The best order of 4 unequal ions in a linear harmonic trap

4 classical particles move on the x axis: 2 of kind A (charge q = 2, trap energy x²) and 2 of kind B (charge q = 3, trap energy 1.5x²). A pair at distance r adds qq′/r. Find the order in the ground state, and enclose its energy E₀.

Bounds, including the cost of other orders, are rounded outwards (lower ones down, upper ones up), and the closest rival's energy down and its slack up. Percentages come from the printed bounds.

Clusters first. Write each trap energy as kx²/2. The k total 10, so Lagrange's identity bounds the trap energy below by Σ_pairs kk′r²/20, and each pair can be minimized alone.
pair | number | energy | best r | minimum
AA | 1 | (1/5)r² + 4/r | 2.154 | 2.7850
AB | 4 | (3/10)r² + 6/r | 2.154 | 4.1774
BB | 1 | (9/20)r² + 9/r | 2.154 | 6.2661
So E₀ ≥ 25.76. The sum of a triple's three such pair energies has the minimum (certified as below) ABA 12.281 (×2), ABB 16.195 (×2). Each pair lies in 2 triples, and dividing the total by 2 gives E₀ ≥ 28.47.

In a fixed order each pair energy is convex in x′ − x, so it lies above its tangent at trial positions, a constant force qq′/r². The particles then decouple. With G the net force on one from the others, minimizing kx²/2 − Gx gives E ≥ E_trial − Σ (kx − G)²/(2k) for that whole order. Take ABBA at −2.1, −0.7, 0.7, 2.1. For each later particle, a row gives the distance, the pair energy and the force on that particle.
A₁ | 1.4, 4.2857, 3.061 | 2.8, 2.1429, 0.765 | 4.2, 0.9524, 0.227
B₂ | 1.4, 6.4286, 4.592 | 2.8, 2.1429, 0.765
B₃ | 1.4, 4.2857, 3.061
particle | G | kx | slack
A₁ | −4.053 | −4.2 | 0.0054
B₂ | −2.296 | −2.1 | 0.0064
B₃ | 2.296 | 2.1 | 0.0064
A₄ | 4.053 | 4.2 | 0.0054
The rows' pair energies sum to 7.381 + 8.5715 + 4.2857, and the trap adds 10.2900. The minimum for ABBA is therefore in [30.504, 30.529].

trial for ABBA | lower | upper | gap/E₀
equal spacing 1.4 from −2.1, matched to the equilibrium | 30.504 | 30.529 | 0.082%
equilibrium rounded to 0.1 | 30.504 | 30.529 | 0.082%
equilibrium rounded to 0.01 | 30.5212 | 30.5249 | 0.012%
equilibrium rounded to 0.001 | 30.5243883 | 30.5243917 | 1.1×10⁻⁵%
Measured from the final upper bound, the cluster bounds leave 16% and 6.7%.

The closest rival, AABB, taken at −2.1, −0.9, 0.3, 1.8, has the unbalanced forces −0.014, −0.412, 0.308, −0.182, so it can't go below its energy less its slack, 30.809 − 0.064 = 30.745. Certifying all 4 orders (up to reflection) at their equilibria, in interval arithmetic, took under 0.01 s.
rank | order | spacings | E, at least
1 | ABBA | 1.38, 1.41, 1.38 | 30.5243911
2 | AABB | 1.18, 1.24, 1.48 | 30.798
3 | ABAB | 1.37, 1.23, 1.30 | 30.826
4 | BAAB | 1.28, 1.05, 1.28 | 31.152
The first equilibrium's energy is at most 30.5243912. So 30.5243911 ≤ E₀ ≤ 30.5243912, and the ground state is ABBA. Any inequivalent order costs at least 0.27 more, about 0.88% of E₀.